A Robin wall in a quadratic-plus-quartic potential

(a) A particle on x > 0, with ψ′(0) = (1/4)ψ(0), has H = −d²/dx² + V with V = 2x⁴ − x²/4 (ħ²/2m = 1). Enclose its lowest energy E₀.
(b) As in (a), with V = 4x⁴ − x²/4.
(c) As in (a), with V = 9x⁴ − x²/4.

Bounds are rounded outwards (lower ones down, upper ones up). Gaps and percentages come from the rounded numbers as printed.

(a) The energy is ∫(ψ′² + Vψ²) + (1/4)ψ(0)². Completing the square with any W gives ∫((ψ′ + Wψ)² + Uψ²), with U = V + W′ − W², plus a boundary term. The boundary term is (W(0) + 1/4)ψ(0)², so W(0) = −1/4 gives E₀ ≥ inf U.

With W = ax − 1/4, inf U is largest near a = 1.46. For W = 3x/2 − 1/4, U = 2x⁴ − x²/4 + 3/2 − (9x²/4 − 3x/4 + 1/16), and
  U − 6/5 = 2x⁴ − 5x²/2 + 3x/4 + 19/80 = (x − 7/10)²(2x² + 14x/5 + 2593/5900) + (3/5900)(x − 33/5)² ≥ 0
so E₀ ≥ 6/5 = 1.2.

With W = −1/4 + ax + bx², inf U is largest near a = 1.45 and b = 0.358. For W = −1/4 + 23x/16 + 3x²/8, U = 2x⁴ − x²/4 + 3x/4 + 23/16 − (9x⁴/64 + 69x³/64 + 481x²/256 − 23x/32 + 1/16), and
  U − 11/8 = 119x⁴/64 − 69x³/64 − 545x²/256 + 47x/32 = (119/64)x²(x − 4/5)² + (607/320)x(x − 7/8)² + x²/1600 + 337x/20480 ≥ 0
so E₀ ≥ 11/8 > 1.37.

Upper bound. In this form of the energy a trial state needs no condition at 0. Take ψ = (1 + 7x/2)φ with φ = e^(−5x/2), so that ψ′/φ = 1 − 35x/4. Averaging over the normalized φ², ⟨xⁿ⁺¹⟩/⟨xⁿ⟩ = (n + 1)/5, so ⟨x⟩ = 1/5, ⟨x²⟩ = 2/25, ⟨x³⟩ = 6/125, ⟨x⁴⟩ = 24/625, ⟨x⁵⟩ = 24/625 and ⟨x⁶⟩ = 144/3125. Then
  norm = ⟨49x²/4 + 7x + 1⟩ = 49/50 + 7/5 + 1 = 169/50
  kinetic = ⟨1225x²/16 − 35x/2 + 1⟩ = 49/8 − 7/2 + 1 = 29/8
  potential = ⟨49x⁶/2 + 14x⁵ − 17x⁴/16 − 7x³/4 − x²/4⟩ = 3528/3125 + 336/625 − 51/1250 − 21/250 − 1/50 = 9511/6250
Also ψ(0)²/∫φ² = 5, so E₀ ≤ (29/8 + 9511/6250 + 5/4)/(169/50) < 1.90.

Take ψ = (1 + 7x/2 + 21x²/2)φ with φ = e^(−7x/2), so that ψ′/φ = 35x/4 − 147x²/4. Averaging over the normalized φ², ⟨xⁿ⁺¹⟩/⟨xⁿ⟩ = (n + 1)/7, so ⟨x⟩ = 1/7, ⟨x²⟩ = 2/49, ⟨x³⟩ = 6/343, ⟨x⁴⟩ = 24/2401, ⟨x⁵⟩ = 120/16807, ⟨x⁶⟩ = 720/117649, ⟨x⁷⟩ = 720/117649 and ⟨x⁸⟩ = 5760/823543. Then
  norm = ⟨441x⁴/4 + 147x³/2 + 133x²/4 + 7x + 1⟩ = 54/49 + 9/7 + 19/14 + 1 + 1 = 563/98
  kinetic = ⟨21609x⁴/16 − 5145x³/8 + 1225x²/16⟩ = 27/2 − 45/4 + 25/8 = 43/8
  potential = ⟨441x⁸/2 + 147x⁷ + 623x⁶/16 − 35x⁵/8 − 101x⁴/16 − 7x³/4 − x²/4⟩ = 25920/16807 + 2160/2401 + 4005/16807 − 75/2401 − 303/4802 − 3/98 − 1/98 = 12221/4802
Also ψ(0)²/∫φ² = 7, so E₀ ≤ (43/8 + 12221/4802 + 7/4)/(563/98) < 1.69.

So 1.37 ≤ E₀ ≤ 1.69, a gap of 20% of the zero-point energy (1.59). Numerically (uncertified) E₀ ≈ 1.584. On the same scale the lower bounds 1.20 and 1.37 miss it by 24% and 13%, and the upper bounds 1.90 and 1.69 by 20% and 6.7%.

(b) The boundary term is (W(0) + 1/4)ψ(0)², so W(0) = −1/4 gives E₀ ≥ inf U.

With W = ax − 1/4, inf U is largest near a = 1.83. For W = 2x − 1/4, U = 4x⁴ − x²/4 + 2 − (4x² − x + 1/16), and
  U − 3/2 = 4x⁴ − 17x²/4 + x + 7/16 = (x − 2/3)²(4x² + 16x/3 + 209/252) + (16/63)(x − 25/48)² ≥ 0
so E₀ ≥ 3/2 = 1.5.

With W = −1/4 + ax + bx², inf U is largest near a = 1.81 and b = 0.518. For W = −1/4 + 9x/5 + 3x²/5, U = 4x⁴ − x²/4 + 6x/5 + 9/5 − (9x⁴/25 + 54x³/25 + 147x²/50 − 9x/10 + 1/16), and
  U − 139/80 = 91x⁴/25 − 54x³/25 − 319x²/100 + 21x/10 = x(x − 3/4)²(91x/25 + 1847/720) + (529/720)x(x − 87/92)² ≥ 0
so E₀ ≥ 139/80 > 1.73.

Upper bound. Take ψ = (1 + 4x)φ with φ = e^(−3x), so that ψ′/φ = 1 − 12x. Averaging over the normalized φ², ⟨xⁿ⁺¹⟩/⟨xⁿ⟩ = (n + 1)/6, so ⟨x⟩ = 1/6, ⟨x²⟩ = 1/18, ⟨x³⟩ = 1/36, ⟨x⁵⟩ = 5/324 and ⟨x⁶⟩ = 5/324. Then
  norm = ⟨16x² + 8x + 1⟩ = 8/9 + 4/3 + 1 = 29/9
  kinetic = ⟨144x² − 24x + 1⟩ = 8 − 4 + 1 = 5
  potential = ⟨64x⁶ + 32x⁵ − 2x³ − x²/4⟩ = 80/81 + 40/81 − 1/18 − 1/72 = 305/216
Also ψ(0)²/∫φ² = 6, so E₀ ≤ (5 + 305/216 + 3/2)/(29/9) = 1709/696 < 2.46.

Take ψ = (1 + 4x + 14x²)φ with φ = e^(−4x), so that ψ′/φ = 12x − 56x². Averaging over the normalized φ², ⟨xⁿ⁺¹⟩/⟨xⁿ⟩ = (n + 1)/8, so ⟨x⟩ = 1/8, ⟨x²⟩ = 1/32, ⟨x³⟩ = 3/256, ⟨x⁴⟩ = 3/512, ⟨x⁵⟩ = 15/4096, ⟨x⁶⟩ = 45/16384, ⟨x⁷⟩ = 315/131072 and ⟨x⁸⟩ = 315/131072. Then
  norm = ⟨196x⁴ + 112x³ + 44x² + 8x + 1⟩ = 147/128 + 21/16 + 11/8 + 1 + 1 = 747/128
  kinetic = ⟨3136x⁴ − 1344x³ + 144x²⟩ = 147/8 − 63/4 + 9/2 = 57/8
  potential = ⟨784x⁸ + 448x⁷ + 127x⁶ + 4x⁵ − 7x⁴ − 2x³ − x²/4⟩ = 15435/8192 + 2205/2048 + 5715/16384 + 15/1024 − 21/512 − 3/128 − 1/128 = 53281/16384
Also ψ(0)²/∫φ² = 8, so E₀ ≤ (57/8 + 53281/16384 + 2)/(747/128) = 67595/31872 < 2.13.

So 1.73 ≤ E₀ ≤ 2.13, a gap of 20% of the zero-point energy (2.00). Numerically (uncertified) E₀ ≈ 1.992. On the same scale the lower bounds 1.50 and 1.73 miss it by 25% and 13%, and the upper bounds 2.46 and 2.13 by 23% and 6.9%.

(c) The boundary term is (W(0) + 1/4)ψ(0)², so W(0) = −1/4 gives E₀ ≥ inf U.

With W = ax − 1/4, inf U is largest near a = 2.38. For W = 5x/2 − 1/4, U = 9x⁴ − x²/4 + 5/2 − (25x²/4 − 5x/4 + 1/16), and
  U − 197/100 = 9x⁴ − 13x²/2 + 5x/4 + 187/400 = (x − 11/20)²(9x² + 99x/10 + 6621/4400) + (179/1100)(x − 11/40)² ≥ 0
so E₀ ≥ 197/100 = 1.97.

With W = −1/4 + ax + bx², inf U is largest near a = 2.35 and b = 0.805. For W = −1/4 + 7x/3 + 2x²/3, U = 9x⁴ − x²/4 + 4x/3 + 7/3 − (4x⁴/9 + 28x³/9 + 46x²/9 − 7x/6 + 1/16), and
  U − 9/4 = 77x⁴/9 − 28x³/9 − 193x²/36 + 5x/2 + 1/48 = (x − 3/5)²(77x²/9 + 4625x/648 + 25/432) + 59x³/3240 + 79x²/1200 ≥ 0
so E₀ ≥ 9/4 = 2.25.

Upper bound. Take ψ = (1 + 4x)φ with φ = e^(−3x), so that ψ′/φ = 1 − 12x. Averaging over the normalized φ², ⟨xⁿ⁺¹⟩/⟨xⁿ⟩ = (n + 1)/6, so ⟨x⟩ = 1/6, ⟨x²⟩ = 1/18, ⟨x³⟩ = 1/36, ⟨x⁴⟩ = 1/54, ⟨x⁵⟩ = 5/324 and ⟨x⁶⟩ = 5/324. Then
  norm = ⟨16x² + 8x + 1⟩ = 8/9 + 4/3 + 1 = 29/9
  kinetic = ⟨144x² − 24x + 1⟩ = 8 − 4 + 1 = 5
  potential = ⟨144x⁶ + 72x⁵ + 5x⁴ − 2x³ − x²/4⟩ = 20/9 + 10/9 + 5/54 − 1/18 − 1/72 = 725/216
Also ψ(0)²/∫φ² = 6, so E₀ ≤ (5 + 725/216 + 3/2)/(29/9) = 2129/696 < 3.06.

So 2.25 ≤ E₀ ≤ 3.06, a gap of 31% of the zero-point energy (2.59). Numerically (uncertified) E₀ ≈ 2.587. On the same scale the lower bounds 1.97 and 2.25 miss it by 24% and 13%, and the upper by 18%.